Lowest level of a polyomino of 16 squares with hard, attractive and free walls

· · · A · ·
· · · B C D
· E F G H ·
I J K L M ·
N O · · · ·
· P · · · ·

In the union of these 16 unit squares, a particle has the energy ∫|∇ψ|² + ∮αψ², so that ∂ψ/∂n + αψ = 0 on the boundary. Here α = 0 (free, or Neumann) along the left of IN and the right of HM; α = −0.5 along the bottom of N and the top of A; and α = ∞ (hard, ψ = 0) on every other wall. Bound the lowest eigenvalue λ, in the continuum, and decide its sign. How does λ respond to a change of one wall?

Bounds are rounded outwards (lower ones down, upper ones up). Gaps come from the printed numbers.

Along a straight run of squares, the energy per unit probability is at least the lowest level of an interval with the same length and end coefficients.

direction | runs | length | α at the ends | level ≥
along x | A, P | 1 | ∞, ∞ | 9.869
along x | BCD | 3 | ∞, ∞ | 1.096
along x | EFGH | 4 | 0, ∞ | 0.154
along x | IJKLM | 5 | 0, 0 | 0
along x | NO | 2 | 0, ∞ | 0.616
along y | ABGL | 4 | −0.5, ∞ | −0.230
along y | CHM | 3 | ∞, ∞ | 1.096
along y | D | 1 | ∞, ∞ | 9.869
along y | EJOP | 4 | ∞, ∞ | 0.616
along y | FK | 2 | ∞, ∞ | 2.467
along y | IN | 2 | −0.5, ∞ | 0

No square's two runs are cheaper than L's, so slicing gives λ ≥ −0.23.

From above, try a piecewise bilinear ψ with these corner values:

 ·  ·  ·  0  0  ·  ·
 ·  ·  ·  0  0  0  0
 ·  0  0  0  0  0  0
 0  0  2  1  0  0  ·
10  7  0  0  0  0  ·
19  0  0  ·  ·  ·  ·
 ·  0  0  ·  ·  ·  ·

Summed over A to P, ∫|∇ψ|² = (0 + 0 + 0 + 0 + 16 + 16 + 4 + 0 + 456 + 156 + 16 + 4 + 0 + 988 + 196 + 0)/6 = 926/3 and ∫ψ² = (0 + 0 + 0 + 0 + 16 + 28 + 4 + 0 + 876 + 240 + 28 + 4 + 0 + 3346 + 196 + 0)/36 = 2369/18. The integral of ψ² is 361/3 where α = −0.5. So λ ≤ 4473/2369 ≤ 1.889.

Hersch's method gives each shared edge its own number p, and adds p∫ψ² over that edge to the energy on one side and −p∫ψ² on the other, which changes nothing in total. Each square then separates into intervals with these Robin coefficients at their ends (α at walls), and λ is at least the lowest square's level. The table gives each interval's two coefficients and its ground state, with rounded constants and coordinates measured within the square, and adds up the exact levels, each rounded down.

square | x ends: ground state | y ends: ground state | level ≥
A | (∞, ∞): sin(πx) | (−2.9, −0.5): cosh(2.92(1−y) − 0.17) | 9.869 − 8.549 = 1.320
B | (∞, 0.5): sin(1.84x) | (−1.6, 2.9): sinh(1.56(1−y) + 0.60) | 3.373 − 2.427 = 0.946
C | (−0.5, 3): sin(0.732(1−x) + 0.24) | (−0.9, ∞): sin(0.542(1−y)) | 0.536 + 0.294 = 0.830
D | (−3, ∞): sinh(2.98(1−x)) | (∞, ∞): sin(πy) | −8.909 + 9.869 = 0.960
E | (∞, 0.5): sin(1.84x) | (−1.7, ∞): sinh(1.55(1−y)) | 3.373 − 2.418 = 0.955
F | (−0.5, 0.6): sinh(0.440(1−x) + 0.94) | (−0.6, ∞): sin(1.05(1−y)) | −0.194 + 1.108 = 0.914
G | (−0.6, 0.3): cosh(0.729(1−x) + 0.44) | (0.3, 1.6): cos(1.18y − 0.25) | −0.532 + 1.398 = 0.866
H | (−0.3, 0): cosh(0.577(1−x)) | (0.5, 0.9): cos(1.11y − 0.42) | −0.333 + 1.225 = 0.892
I | (0, 0.3): cos(0.522x) | (−0.8, ∞): sin(0.759(1−y)) | 0.272 + 0.576 = 0.848
J | (−0.3, 1.6): sin(0.752(1−x) + 0.44) | (−0.5, 1.7): sin(0.499(1−y) + 0.29) | 0.565 + 0.248 = 0.813
K | (−1.6, 0.9): cosh(1.64(1−x) + 0.62) | (∞, 0.6): sin(1.88y) | −2.676 + 3.533 = 0.857
L | (−0.9, 0.4): cosh(1.01(1−x) + 0.42) | (∞, −0.3): sin(1.35y) | −1.020 + 1.829 = 0.809
M | (−0.4, 0): cosh(0.678(1−x)) | (∞, −0.5): sin(1.17y) | −0.460 + 1.358 = 0.898
N | (0, 1.4): cos(0.967x) | (−0.5, 0.8): sinh(0.302(1−y) + 0.40) | 0.934 − 0.091 = 0.843
O | (−1.4, ∞): sinh(1.14(1−x)) | (3, 0.5): sin(1.45y + 0.45) | −1.301 + 2.107 = 0.806
P | (∞, ∞): sin(πx) | (∞, −3): sinh(2.98y) | 9.869 − 8.909 = 0.960

Hence λ ≥ 0.806, set by O. Subdividing tightens this. Each row below uses the optimal p on its grid for the lower bound, and Rayleigh–Ritz with piecewise biquadratic functions for the upper one. The best trial state's kinetic energy is 1.69. Graded parts grow as 1:3:5:… from both ends.

parts per side | numbers p | functions | lower | upper | gap/kinetic energy | time
1 | 20 | 50 | 0.840 | 1.334 | 29% | 10 ms
2 equal | 104 | 230 | 0.929 | 1.254 | 19% | 30 ms
4 graded | 464 | 974 | 1.030 | 1.181 | 8.9% | 60 ms
8 graded | 1952 | 3998 | 1.086 | 1.153 | 4.0% | 0.3 s
16 graded | 8000 | 16190 | 1.114 | 1.142 | 1.7% | 1.1 s

The attraction is too weak to pull λ below zero, which the printed certificate is the first to prove.

With a single wall changed, the same two methods give these enclosures of λ, for seven of the 16 walls.

wall | α | lower | upper
bottom of N | −0.5 → 0 | 1.541 | 1.574
left of IN | 0 → ∞ | 1.758 | 1.780
right of HM | 0 → ∞ | 1.105 | 1.146
top of A | −0.5 → 0 | 1.105 | 1.145
left of P | ∞ → 0 | 0.8841 | 0.8862
right of D | ∞ → 0 | 1.105 | 1.145
top of EF | ∞ → 0 | 1.093 | 1.134